Enclosing the natural occupation numbers of NH₂CHCHCHCHCHNH

C₅H₈N₂ is the planar all-trans zigzag NH₂–CH–CH–CH–CH–CH–NH, numbered 1 to 7 in that order. Its chain bonds lie in the yz plane at ±30° to +y, with the even atoms towards +z, and all its angles are 120°, with the zigzag continued by the H on N7. It has N1–C2 = 1.37, C2–C3 = 1.37, C3–C4 = 1.44, C4–C5 = 1.37, C5–C6 = 1.45, C6–N7 = 1.28, N–H = 1.01 and C–H = 1.09 Å. Ĥ is the Coulomb Hamiltonian of 8 π electrons (44 more are frozen) in 7 orbitals: π₁² π₂² π₃² π₄² of Hartree–Fock (RHF) in cc-pVDZ, and the 3 virtual π combinations closest to the STO-3G space. Its rounded integrals define a finite-basis problem, not the continuum one. Energies are in mEh, with totals counted from E(RHF) = −302.859 Eh. The Fock levels are π₁ −515 (52% on N1), π₂ −459 (32% on C6), π₃ −382, π₄ −260 (27% on C5), π₅ 186 (25% on C4), π₆ 323 (27% on C6) and π₇ 421. Percentages are uncertified weights of orbitals on atoms and, below, of vectors in excitations i → a of the RHF determinant (only the largest are listed).

ψ is the lowest of 490 ¹A′ states (in Cs), and n₁ ≥ … ≥ n₇ are the eigenvalues of its spin-summed one-electron density matrix. Given sharp floors L under its energy and β under the next level, bound them from the energies E and occupations of trial states φ: Ritz vectors in the Hartree–Fock determinant's Krylov spaces. Bounds are rounded outwards. Widths are taken from the printed bounds; other table entries, intermediate steps and diagnostics use unrounded values.

As an exception, sums of occupations come from their rounded bounds. The margin (±) from Weyl's inequality is rounded up.

The second ¹A′ level (20% π₄ → π₅), rounded down, is β = 215. A verified Cholesky factorization of Ĥ − β plus a rank-one term proves that only ψ lies below it (this step needs the whole matrix, and is not timed below). A converged Temple bound gives L ≈ −74.189. By Eckart, the angle between φ and ψ has sin²θ ≤ (E − L)/(β − L). Half of any orbital's occupation is a probability, sin²α, and no measurement separates two states by more than their angle, so α moves by at most θ. By min–max this holds for each n_k.

Krylov 4 lies 0.95226 above L, so θ ≤ arcsin √(0.95226/289.189) ≈ 0.05742. Its n₅ = 0.0927 has α = 0.2170, so ψ's lies between 2 sin²(0.2170 − θ) and 2 sin²(0.2170 + θ), in [0.050, 0.147]. Its n₄ = 1.9114 has α = 1.3587, so ψ's lies between 2 sin²(1.3587 − θ) and 2 sin²(1.3587 + θ), in [1.858, 1.953]. Weyl's inequality with the trace distance gives only n₅ = 0.0927 ± 0.115, which does not even prove it positive. The last column divides by the uncertified true n₅ = 0.102.
φ | dimension | ms to find φ | E − L | θ ≤ | true θ (uncertified) | n₄ of φ | of ψ | n₅ of φ | of ψ | width/n₅
RHF | 1 | <0.1 | 74.2 | 0.532 | 0.33 | 2 | [1.486, 2] | 0 | [0, 0.514] | 5.0
Krylov 2 | 2 | 0.7 | 9.80 | 0.186 | 0.13 | 1.9466 | [1.765, 2] | 0.0559 | [0, 0.240] | 2.4
Krylov 4 | 4 | 1 | 0.952 | 0.0575 | 0.048 | 1.9114 | [1.858, 1.953] | 0.0927 | [0.050, 0.147] | 0.95
Krylov 6 | 6 | 2 | 0.129 | 0.0212 | 0.016 | 1.9028 | [1.883, 1.921] | 0.1011 | [0.083, 0.121] | 0.37
Krylov 8 | 8 | 2 | 0.0137 | 0.00690 | 0.0047 | 1.9024 | [1.896, 1.909] | 0.1015 | [0.095, 0.108] | 0.13
Krylov 12 | 12 | 3 | 9.85×10⁻⁵ | 0.000584 | 0.00036 | 1.9025 | [1.9020, 1.9031] | 0.1015 | [0.1010, 0.1021] | 0.011

With Krylov 12's θ ≤ 0.000584:
occupation | φ's natural orbital | in φ | α | in ψ
n₁ | 70% π₁ | 1.99755 | 1.53576 | [1.99746, 1.99763]
n₂ | 41% π₂ | 1.95539 | 1.42089 | [1.95504, 1.95574]
n₃ | 50% π₂ | 1.93859 | 1.39466 | [1.93818, 1.93900]
n₄ | 75% π₄ | 1.90253 | 1.34820 | [1.9020, 1.9031]
n₅ | 99% π₅ | 0.10154 | 0.22727 | [0.1010, 0.1021]
n₆ | 95% π₆ | 0.06090 | 0.17539 | [0.06049, 0.06130]
n₇ | 96% π₇ | 0.04351 | 0.14803 | [0.04316, 0.04385]

The weak occupations, from n₅ on, add up to [0.2046, 0.2073], while 8 less the others gives [0.2045, 0.2074]. Between 0.02 and 1.98, a common rule for choosing active orbitals, lie n₂ to n₇, and provably no others. Lowering L by 0.1 would widen n₅ to [0.085, 0.119], by 1 to [0.056, 0.160] and by 10 to [0.003, 0.320].

Varying C6–N7, with new orbitals, Krylov 12 gives:
C6–N7 | E − L | β − L | θ ≤ | n₄ of φ | of ψ | n₅ of φ | of ψ
1.10 Å | 6.99×10⁻⁵ | 311 | 0.000475 | 1.9141 (π₄) | [1.91371, 1.91449] | 0.0883 (π₅) | [0.08789, 0.08868]
1.28 Å | 9.85×10⁻⁵ | 289 | 0.000584 | 1.9025 (π₄) | [1.9020, 1.9031] | 0.1015 (π₅) | [0.1010, 0.1021]
1.40 Å | 0.000266 | 257 | 0.00102 | 1.8799 (π₄) | [1.8789, 1.8809] | 0.1244 (π₅) | [0.1234, 0.1254]
1.50 Å | 0.000772 | 230 | 0.00184 | 1.8535 (π₄) | [1.8516, 1.8555] | 0.1506 (π₅) | [0.1486, 0.1526]

So n₅ rises at each step from 1.10 Å to 1.50 Å.